The transverse-field Ising model on a polyhedron of 4 triangles and 4 quadrilaterals, at Γ = 1

With Pauli matrices on 8 sites, H = C − Γ Σ Xᵢ and C = Σ J ZᵢZⱼ over 14 bonds:
J = −1 on 1–2, 1–4, 1–8, 2–3, 2–6, 2–7, 3–4, 3–6, 4–5, 4–8, 5–6, 5–8, 6–7, 7–8
Bound the lowest energy E₀.

Bounds are rounded outwards (lower ones down, upper ones up), and the values g(b) are rounded down before they are summed. Errors come from the printed bounds.

C is least, −14, in 2 configurations, such as all up. So −14 − 8×1 = −22 ≤ E₀ ≤ −14. Give each site half of its bonds' energy, of size at most ½Σ|J|. Xᵢ anticommutes with that, so E₀ ≥ −4×√(1² + 1.5²) − 4×√(1² + 2²) ≥ −16.156.

No off-diagonal element is positive, so E₀ ≥ min Hψ/ψ over configurations, for any ψ > 0 (Barta). Take ψ = r^(C/2) with r = 0.634. If flipping site i raises C by 2bᵢ, then Hψ/ψ = Σ g(bᵢ) with g(b) = −b/2 − 0.634ᵇ, which is at least −2.162 at b = 4, −1.755 at 3, −1.402 at 2, −1.134 at 1, −1 at 0, −1.078 at −1, −1.488 at −2, −2.425 at −3, −4.19 at −4. The worst configuration at each value of C:
C | configurations | down spins of the worst | Hψ/ψ
−14 | 2 | {} | 4g(4) + 4g(3) ≥ −15.668
−8 | 8 | {1} | g(4) + 3g(3) + 3g(2) + g(−3) ≥ −14.058
−6 | 10 | {2} | 2g(4) + g(3) + g(2) + 3g(1) + g(−4) ≥ −15.073
−4 | 32 | {2,3} | g(4) + g(3) + g(2) + 2g(1) + g(0) + g(−1) + g(−2) ≥ −11.153
−2 | 52 | {1,3} | 2g(3) + 2g(2) + 2g(0) + 2g(−3) ≥ −13.164
0 | 40 | {2,5} | 2g(2) + 3g(1) + g(0) + g(−3) + g(−4) ≥ −13.821
2 | 50 | {2,4} | 2g(2) + 2g(1) + 2g(−1) + 2g(−4) ≥ −15.608
4 | 48 | {1,3,5} | g(3) + 3g(0) + g(−2) + 3g(−3) ≥ −13.518
6 | 12 | {2,4,6} | g(2) + 3g(−1) + 2g(−2) + g(−3) + g(−4) ≥ −14.227
10 | 2 | {1,3,5,7} | 4g(−2) + 4g(−3) ≥ −15.652
So Barta's bound is E₀ ≥ −15.668.

The eigenvector certifies −15.17467 ≤ E₀ ≤ −15.17466. It has mean X ≈ 0.30, and weight ≈ 0.83 on the 2 minima of C. Optimized Barta and Rayleigh bounds, with sizes counted after symmetry, and errors from that upper end relative to the 1.17466 that it gains below −14:
  log ψ ∝ C (1 parameter): −15.665 (42%) and −14.981 (16%)
  a weight per bond (3 parameters): −15.639 (40%) and −14.994 (15%)
  + ZᵢZⱼ at distance 2 (7 parameters): −15.277 (8.7%) and −15.121 (4.6%)
  + any function of each bᵢ (10 parameters): −15.190 (1.3%) and −15.1673 (0.63%)
Minimizing ⟨H⟩ subject only to ⟨O†O⟩ ≥ 0 needs no enumeration. It gives −15.366 (16%; 23 moments) with O spanned by 1 and single Paulis, −15.366 (16%; 46 moments) with bond ZZ too and −15.185 (0.88%; 245 moments, 0.3 s) with all bond strings.

The two simple lower bounds at other fields, each retuned:
Γ | anticommutation ≥ | r | Barta ≥ | E₀ ≤
0.25 | −14.15 | 0.43 | −14.12 | −14.07
3 | −27.84 | 0.841 | −27.15 | −25.53
10 | −81.24 | 0.9502 | −80.93 | −80.36